Four estimates tested against bounds for the transverse-field Ising model on a square with a triangular roof

The bonds ⟨ij⟩ are 1–2, 1–4, 1–5, 2–3, 2–5, 3–4. With Pauli matrices, H = Σ J ZᵢZⱼ − Σ h Xᵢ. On which side of the lowest eigenvalue E₀ do the usual estimates from three moments of a state φ fall?
  (a) J = −1; h = 1; φ is spread over all configurations
  (b) J = −2 on 1–2, 1–5, 2–5 and −1 elsewhere; h = 3 on site 5, 4 on sites 1, 2 and 1 elsewhere; φ is spread over all configurations

Bounds are rounded outwards (lower ones down, upper ones up), while estimates and Ritz values are rounded to the nearest. Percentages come from the rounded numbers as printed.

(a) No off-diagonal element is positive, so by Perron–Frobenius some ground state is nonnegative and has every symmetry. Up to the site permutation (1 2)(3 4), and flipping all spins, the amplitudes (with their weights) are ψ₁ on ↑↑↑↑↑ (2), ψ₂ on ↓↑↑↑↑ (4), ψ₃ on ↑↑↓↑↑ (4), ψ₄ on ↑↑↑↑↓ (2), ψ₅ on ↓↓↑↑↑ (2), ψ₆ on ↓↑↓↑↑ (4), ψ₇ on ↓↑↑↓↑ (4), ψ₈ on ↓↑↑↑↓ (4), ψ₉ on ↑↑↓↓↑ (2), ψ₁₀ on ↑↑↓↑↓ (4). The weight w counts the configurations that share an amplitude. H is symmetric for the squared norm Σ wψ², and ⟨H⟩ = Σ wψ(Hψ)/Σ wψ². On the amplitudes, H acts as
  (Hψ)₁ = −6ψ₁ − 2ψ₂ − 2ψ₃ − ψ₄
  (Hψ)₂ = −ψ₁ − ψ₅ − ψ₆ − ψ₇ − ψ₈
  (Hψ)₃ = −ψ₁ − 2ψ₃ − ψ₆ − ψ₇ − ψ₉ − ψ₁₀
  (Hψ)₄ = −ψ₁ − 2ψ₄ − 2ψ₈ − 2ψ₁₀
  (Hψ)₅ = −2ψ₂ + 2ψ₅ − ψ₉ − 2ψ₁₀
  (Hψ)₆ = −ψ₂ − ψ₃ + 3ψ₆ − ψ₈ − ψ₁₀
  (Hψ)₇ = −ψ₂ − ψ₃ − ψ₇ − ψ₈ − ψ₁₀
  (Hψ)₈ = −ψ₂ − ψ₄ − ψ₆ − ψ₇ − ψ₉
  (Hψ)₉ = −2ψ₃ − ψ₅ − 2ψ₈ − 2ψ₉
  (Hψ)₁₀ = −ψ₃ − ψ₄ − ψ₅ − ψ₆ − ψ₇ + 2ψ₁₀

φ = (1, 1, 1, 1, 1, 1, 1, 1, 1, 1) has Hφ = (−11, −5, −7, −7, −3, −1, −5, −5, −7, −3) and H²φ = (97, 25, 41, 41, 17, 17, 25, 25, 41, 17). Its means of H, H² and H³ are −160/32, 992/32, −6304/32, so its energy is η = −5, with variance σ² = 6 and third central moment κ = 18. In the span of φ and Hφ, the Ritz values are η + y ± √(y² + σ²) with y = κ/(2σ²), here −7/2 ± √(9/4 + 6) ≈ −6.372, −0.628, and φ's squared overlap with the lower state is p = [1 + y/√(y² + σ²)]/2 ≈ 0.761.

For any positive ψ, the lowest level is a weighted average of the entry-by-entry ratios Hψ/ψ, as the overlap of ψ with that nonnegative ground state shows. So the least ratio is a lower bound (Barta), while ⟨H⟩ is an upper bound. ψ = (56, 11, 16, 16, 5, 4, 7, 7, 10, 6) gives Hψ = (−406, −79, −115, −114, −34, −28, −47, −48, −71, −36), with ratios of about −7.25, −7.18, −7.19, −7.125, −6.8, −7, −6.71, −6.86, −7.1, −6. The least gives E₀ ≥ −29/4 = −7.25, and ⟨H⟩ = (−45472 − 3476 − 7360 − 3648 − 340 − 448 − 1316 − 1344 − 1420 − 864)/(6272 + 484 + 1024 + 512 + 50 + 64 + 196 + 196 + 200 + 144) = −4692/653 ≤ −7.1852.

Hence −7.25 ≤ E₀ ≤ −7.1852, a gap of 5.5% of the trial energy's depth below the best unsymmetrized configuration (at −6). Numerically (uncertified) E₀ ≈ −7.1923, so the lower bound has 89% of the slack.

Set against that enclosure, the estimates from φ (with the Ritz values and p unrounded) are
  Weinstein, η − σ: −7.449, below E₀
  Temple, η − σ²/(β − η) with the upper Ritz value for β: −6.372, above E₀
  Davidson, which multiplies the lower Ritz value's gain on η by 2 − p: −6.700, above E₀
  connected moments, η − σ⁴/κ: −7.000, above E₀
Temple's formula has returned the lower Ritz value, an upper bound: it needs a β that is at most the second level.

(b) Now
  (Hψ)₁ = −9ψ₁ − 8ψ₂ − 2ψ₃ − 3ψ₄
  (Hψ)₂ = −4ψ₁ + ψ₂ − 4ψ₅ − ψ₆ − ψ₇ − 3ψ₈
  (Hψ)₃ = −ψ₁ − 5ψ₃ − 4ψ₆ − 4ψ₇ − ψ₉ − 3ψ₁₀
  (Hψ)₄ = −3ψ₁ − ψ₄ − 8ψ₈ − 2ψ₁₀
  (Hψ)₅ = −8ψ₂ + 3ψ₅ − 3ψ₉ − 2ψ₁₀
  (Hψ)₆ = −ψ₂ − 4ψ₃ + 2ψ₆ − ψ₈ − 4ψ₁₀
  (Hψ)₇ = −ψ₂ − 4ψ₃ − 2ψ₇ − ψ₈ − 4ψ₁₀
  (Hψ)₈ = −3ψ₂ − 4ψ₄ − ψ₆ − ψ₇ + ψ₈ − 4ψ₉
  (Hψ)₉ = −2ψ₃ − 3ψ₅ − 8ψ₈ − 5ψ₉
  (Hψ)₁₀ = −3ψ₃ − ψ₄ − ψ₅ − 4ψ₆ − 4ψ₇ + 3ψ₁₀

φ = (1, 1, 1, 1, 1, 1, 1, 1, 1, 1) has Hφ = (−22, −12, −18, −14, −10, −8, −12, −12, −18, −10) and H²φ = (372, 172, 240, 196, 140, 120, 160, 172, 252, 128). Its means of H, H² and H³ are −416/32, 5888/32, −84160/32, so η = −13, with σ² = 15 and κ = 152. The Ritz values are −119/15 ± √(5776/225 + 15) ≈ −14.311, −1.556, and p ≈ 0.897.

ψ = (53, 23, 22, 25, 16, 11, 14, 19, 25, 12) gives Hψ = (−780, −335, −324, −360, −235, −156, −206, −275, −369, −171), with ratios of about −14.72, −14.57, −14.73, −14.4, −14.69, −14.18, −14.71, −14.47, −14.76, −14.25. The least gives E₀ ≥ −14.76, and ⟨H⟩ = (−82680 − 30820 − 28512 − 18000 − 7520 − 6864 − 11536 − 20900 − 18450 − 8208)/(5618 + 2116 + 1936 + 1250 + 512 + 484 + 784 + 1444 + 1250 + 576) ≤ −14.6205.

Hence −14.76 ≤ E₀ ≤ −14.6205, a gap of 2.5% of the trial energy's depth below the best unsymmetrized configuration (at −9). Numerically E₀ ≈ −14.6225, so the lower bound has 99% of the slack.

Set against that enclosure, the estimates from φ (with the Ritz values and p unrounded) are
  Weinstein: −16.873, below E₀
  Temple: −14.311, above E₀
  Davidson: −14.445, above E₀
  connected moments: −14.480, above E₀